Density-matrix bounds for hydroxydiacetylene (C₄H₂O) as C2–C1–H1 bends, (6e, 5o)

The model geometry is planar Cs, with these bond lengths in Å: C1–C2 1.20; C2–C3 1.36; C3–C4 1.21; C4–O 1.29; C1–H1 1.05; O–H2 1.06. Angles: C2–C1–H1 180°, C1–C2–C3 180°, C2–C3–C4 180°, C3–C4–O 180°, H2–O–C4 110°. From there the angle C2–C1–H1 is set to θ = 90°, 105°, 120°, 135°, 150°, 165° and 180°, the two arms turning rigidly in the molecular plane, so that the dihedral H2–O–C1–H1 is 180°. At each point H is the Coulomb Hamiltonian of 6 electrons in the 5 natural orbitals of a ¹A′ CASSCF/6-31G solution, with 14 inner orbitals (14 a′) kept full. This finite model is defined by its integrals in double precision, and its lower bounds say nothing about the continuum.

Orbitals at 165° (Cs labels; main atomic weights):
1 (a″): O 2pπ
2 (a″): π(C–C); C3 2p 40%, C2 2p 28%, C4 2p 19%
3 (a″): π(C1–C2, C3–C4); C1 2p 38%, C4 2p 23%, C2 2p 22%
4 (a″): π*(C1–C2, C3–C4); C1 2p 35%, C4 2p 29%, C2 2p 22%
5 (a″): π*(C–C); C3 2p 34%, C2 2p 28%, C4 2p 22%

E(θ) is H's lowest singlet eigenvalue, in millihartree (mEh) from −227.238 hartree. The correlation energy will mean its depth below the restricted Hartree–Fock solution of H that is reached from Φ, the closed-shell determinant of these orbitals with most weight in that state. How do the lower bounds hold up along this path, and do MP2 or coupled cluster fall below them?

Energy bounds are rounded outwards (lower ones down, upper ones up), and MP2, CCSD and CCSD(T) energies towards E. The bounds' gaps, and the percentages that follow, come from the printed numbers, and are rounded up where marked ≤.

⟨H⟩ is linear in the one- and two-electron density matrices (the moments), so its minimum under conditions that every state obeys is a lower bound, here certified in interval arithmetic. The minimizing moments are called the optimum. With annihilators a, occupations n = a†a and their total N, ⟨B†B⟩ ≥ 0 for any linear combination B of monomials aa (D), a†a† (Q) or a†a (G). For aaa (T1) or a†aa (T2), the three-electron terms cancel in ⟨B†B + BB†⟩ ≥ 0. The moments are spin-invariant, and obey the sum rules ⟨X(N − 6)⟩ = ⟨XS_z⟩ = 0 for X = 1 or a†a.

Full CI gives the trial state Ψ (¹A′), which is numerically exact, so the gaps below are the lower bounds' own slack.
θ | natural occupations | weight of Φ | correlation energy | E ≤
90° | 2.00 1.96 1.93 0.07 0.04 | 0.94 | 48.0 | 40.718
105° | 2.00 1.96 1.93 0.08 0.04 | 0.94 | 48.9 | 14.768
120° | 2.00 1.96 1.92 0.08 0.04 | 0.94 | 49.5 | −9.175
135° | 2.00 1.96 1.92 0.08 0.04 | 0.94 | 49.8 | −28.282
150° | 2.00 1.96 1.92 0.08 0.04 | 0.94 | 49.8 | −41.946
165° | 2.00 1.96 1.92 0.08 0.04 | 0.94 | 49.8 | −50.291
180° | 2.00 1.96 1.92 0.08 0.04 | 0.94 | 49.7 | −53.227

Lower bounds, with each gap as a share of the correlation energy:
θ | DQ | DQG | DQG+T1 | DQG+T1+T2
90° | 13.0 (58%) | 39.197 (3.2%) | 40.647 (0.15%) | 40.716 (≤ 0.0042%)
105° | −13.1 (57%) | 13.259 (3.1%) | 14.696 (0.15%) | 14.766 (≤ 0.0041%)
120° | −37.1 (56%) | −10.669 (3.0%) | −9.247 (0.15%) | −9.177 (≤ 0.0041%)
135° | −56.2 (56%) | −29.766 (3.0%) | −28.354 (0.14%) | −28.283 (≤ 0.0021%)
150° | −69.7 (56%) | −43.425 (3.0%) | −42.018 (0.14%) | −41.947 (≤ 0.0021%)
165° | −78.0 (56%) | −51.769 (3.0%) | −50.363 (0.14%) | −50.292 (≤ 0.0021%)
180° | −80.9 (56%) | −54.704 (3.0%) | −53.300 (0.15%) | −53.229 (≤ 0.0041%)
mean seconds | 0.02 | 0.03 | 0.05 | 0.3

Next is the DQG optimum, uncertified. An eigenvalue is the least value of a condition's mean square over B with coefficients of norm 1 (– if above −10⁻⁵).
θ | DQG gap | largest difference from Ψ's occupations | T1 eigenvalue | T2 eigenvalue | gap closed by T1
90° | 1.521 | 0.0033 | −0.0057 | −0.0096 | 95%
105° | 1.509 | 0.0036 | −0.0058 | −0.0097 | 95%
120° | 1.494 | 0.0037 | −0.0058 | −0.0097 | 95%
135° | 1.484 | 0.0038 | −0.0058 | −0.0095 | 95%
150° | 1.479 | 0.0038 | −0.0057 | −0.0094 | 95%
165° | 1.478 | 0.0038 | −0.0056 | −0.0092 | 95%
180° | 1.477 | 0.0038 | −0.0056 | −0.0092 | 95%

At 90°, where the DQG gap is largest in mEh, Ψ has the leading weights |22200⟩ 0.944, |21111⟩ 0.023, |22020⟩ 0.020 (digits are occupations of that point's natural orbitals, in order). The DQG optimum violates T2, for example on orbitals 2 [π(C–C)], 4 [π*(C1–C2, C3–C4)] and 5 [π*(C–C)]. Take B₁ = a†₂↓a₄↑a₂↑ and B₂ = a†₅↓a₅↑a₄↑ (braces are anticommutators).
rounded mean of | Ψ | DQG
{B₁†, B₁} = n₂↑(1−n₂↓)n₄↑ + (1−n₂↑)n₂↓(1−n₄↑) = n₂↓ − n₂↑n₂↓ + n₂↑n₄↑ − n₂↓n₄↑ | 0.008 | 0.001
{B₂†, B₂} = n₄↑n₅↑(1−n₅↓) + (1−n₄↑)(1−n₅↑)n₅↓ | 0.001 | 0.000
{B₁†, B₂} = −[n₄↑ + (1−n₄↑)]a†₂↑a†₅↓a₅↑a₂↓ = −a†₂↑a†₅↓a₅↑a₂↓ | −0.003 | −0.005
For B = B₁ + B₂, the last column gives ⟨B†B + BB†⟩ = 0.001 + 0.000 − 2×0.005 = −0.009, against 0.003 in Ψ. Alone, this 2×2 block gives E ≥ 39.912, closing 47% of the gap.

That optimum also violates T1, for example on orbitals 2 [π(C–C)], 3 [mixed π] and 5 [π*(C–C)]. Take B₁ = a₅↑a₃↑a₂↓ and B₂ = a₅↓a₃↑a₂↑.
rounded mean of | Ψ | DQG
{B₁†, B₁} = n₂↓n₃↑n₅↑ + (1−n₂↓)(1−n₃↑)(1−n₅↑) = 1 − n₂↓ − n₃↑ − n₅↑ + n₂↓n₃↑ + n₂↓n₅↑ + n₃↑n₅↑ | 0.008 | 0.001
{B₂†, B₂} = n₂↑n₃↑n₅↓ + (1−n₂↑)(1−n₃↑)(1−n₅↓) | 0.001 | 0.000
{B₁†, B₂} = [n₃↑ + (1−n₃↑)]a†₂↓a†₅↑a₅↓a₂↑ = a†₂↓a†₅↑a₅↓a₂↑ | 0.003 | 0.005
For B = B₁ − B₂, the last column gives ⟨B†B + BB†⟩ = 0.001 + 0.000 − 2×0.005 = −0.009, against 0.003 in Ψ. Alone, this 2×2 block gives E ≥ 39.905, closing 47% of the gap.

At 165°, Ψ has the leading weights |22200⟩ 0.940, |21111⟩ 0.023, |22020⟩ 0.022. The DQG optimum violates T2, for example on orbitals 2 [π(C–C)], 4 [π*(C1–C2, C3–C4)] and 5 [π*(C–C)]. Take B₁ = a†₂↓a₄↑a₂↑ and B₂ = a†₅↓a₅↑a₄↑.
rounded mean of | Ψ | DQG
{B₁†, B₁} = n₂↑(1−n₂↓)n₄↑ + (1−n₂↑)n₂↓(1−n₄↑) = n₂↓ − n₂↑n₂↓ + n₂↑n₄↑ − n₂↓n₄↑ | 0.0077 | 0.0012
{B₂†, B₂} = n₄↑n₅↑(1−n₅↓) + (1−n₄↑)(1−n₅↑)n₅↓ | 0.0013 | 0.0001
{B₁†, B₂} = −[n₄↑ + (1−n₄↑)]a†₂↑a†₅↓a₅↑a₂↓ = −a†₂↑a†₅↓a₅↑a₂↓ | −0.0030 | −0.0046
In the last column the cross term's size exceeds the Cauchy–Schwarz limit √(0.0012×0.0001) = 0.0003. For B = B₁ + B₂, ⟨B†B + BB†⟩ = 0.0012 + 0.0001 − 2×0.0046 = −0.0079, against 0.0030 in Ψ. Alone, this 2×2 block gives E ≥ −51.114, closing 44% of the gap.

That optimum also violates T1, for example on orbitals 2 [π(C–C)], 3 [π(C1–C2, C3–C4)] and 5 [π*(C–C)]. Take B₁ = a₅↑a₃↑a₂↓ and B₂ = a₅↓a₃↑a₂↑.
rounded mean of | Ψ | DQG
{B₁†, B₁} = n₂↓n₃↑n₅↑ + (1−n₂↓)(1−n₃↑)(1−n₅↑) = 1 − n₂↓ − n₃↑ − n₅↑ + n₂↓n₃↑ + n₂↓n₅↑ + n₃↑n₅↑ | 0.0078 | 0.0013
{B₂†, B₂} = n₂↑n₃↑n₅↓ + (1−n₂↑)(1−n₃↑)(1−n₅↓) | 0.0013 | 0.0002
{B₁†, B₂} = [n₃↑ + (1−n₃↑)]a†₂↓a†₅↑a₅↓a₂↑ = a†₂↓a†₅↑a₅↓a₂↑ | 0.0030 | 0.0046
In the last column the cross term's size exceeds the Cauchy–Schwarz limit √(0.0013×0.0002) = 0.0005. For B = B₁ − B₂, ⟨B†B + BB†⟩ = 0.0013 + 0.0002 − 2×0.0046 = −0.0077, against 0.0031 in Ψ. Alone, this 2×2 block gives E ≥ −51.133, closing 43% of the gap.

At 180°, Ψ has the leading weights |22200⟩ 0.940, |21111⟩ 0.023, |22020⟩ 0.022. The DQG optimum violates T2, for example on orbitals 2 [π(C–C)], 4 [π*(C1–C2, C3–C4)] and 5 [π*(C–C)]. Take B₁ = a†₂↓a₄↑a₂↑ and B₂ = a†₅↓a₅↑a₄↑.
rounded mean of | Ψ | DQG
{B₁†, B₁} = n₂↑(1−n₂↓)n₄↑ + (1−n₂↑)n₂↓(1−n₄↑) = n₂↓ − n₂↑n₂↓ + n₂↑n₄↑ − n₂↓n₄↑ | 0.0077 | 0.0012
{B₂†, B₂} = n₄↑n₅↑(1−n₅↓) + (1−n₄↑)(1−n₅↑)n₅↓ | 0.0012 | 0.0001
{B₁†, B₂} = −[n₄↑ + (1−n₄↑)]a†₂↑a†₅↓a₅↑a₂↓ = −a†₂↑a†₅↓a₅↑a₂↓ | −0.0030 | −0.0046
In the last column the cross term's size exceeds the Cauchy–Schwarz limit √(0.0012×0.0001) = 0.0003. For B = B₁ + B₂, ⟨B†B + BB†⟩ = 0.0012 + 0.0001 − 2×0.0046 = −0.0079, against 0.0029 in Ψ. Alone, this 2×2 block, the better of two tried, gives E ≥ −54.053, closing 44% of the gap.

MP2, CCSD (iterated from the CISD amplitudes) and CCSD(T) are floating-point values for the same H, on the restricted Hartree–Fock solution that Φ relaxes to.
θ | HOMO–LUMO gap (hartree) | MP2 | CCSD | CCSD(T)
90° | 0.56 | 60.5 | 40.823 | 40.749
105° | 0.56 | 35.1 | 14.875 | 14.799
120° | 0.55 | 11.5 | −9.065 | −9.143
135° | 0.55 | −7.4 | −28.168 | −28.249
150° | 0.55 | −21.0 | −41.829 | −41.912
165° | 0.55 | −29.4 | −50.172 | −50.256
180° | 0.55 | −32.4 | −53.107 | −53.192
All the values shown lie above the upper bounds, and so above E.

One point's lower bound and another's upper bound enclose E(90°) − E(180°), which the trial energies put at 93.945.
conditions | at least | at most | width over that
DQG | 39.197 − (−53.227) = 92.424 | 40.718 − (−54.704) = 95.422 | 3.2%
DQG+T1 | 40.647 − (−53.227) = 93.874 | 40.718 − (−53.300) = 94.018 | 0.15%
DQG+T1+T2 | 40.716 − (−53.227) = 93.943 | 40.718 − (−53.229) = 93.947 | 0.0043%
DQG proves that 180° is the lowest of these points in this orbital space, whereas DQ cannot rule out 135°, 150° or 165°.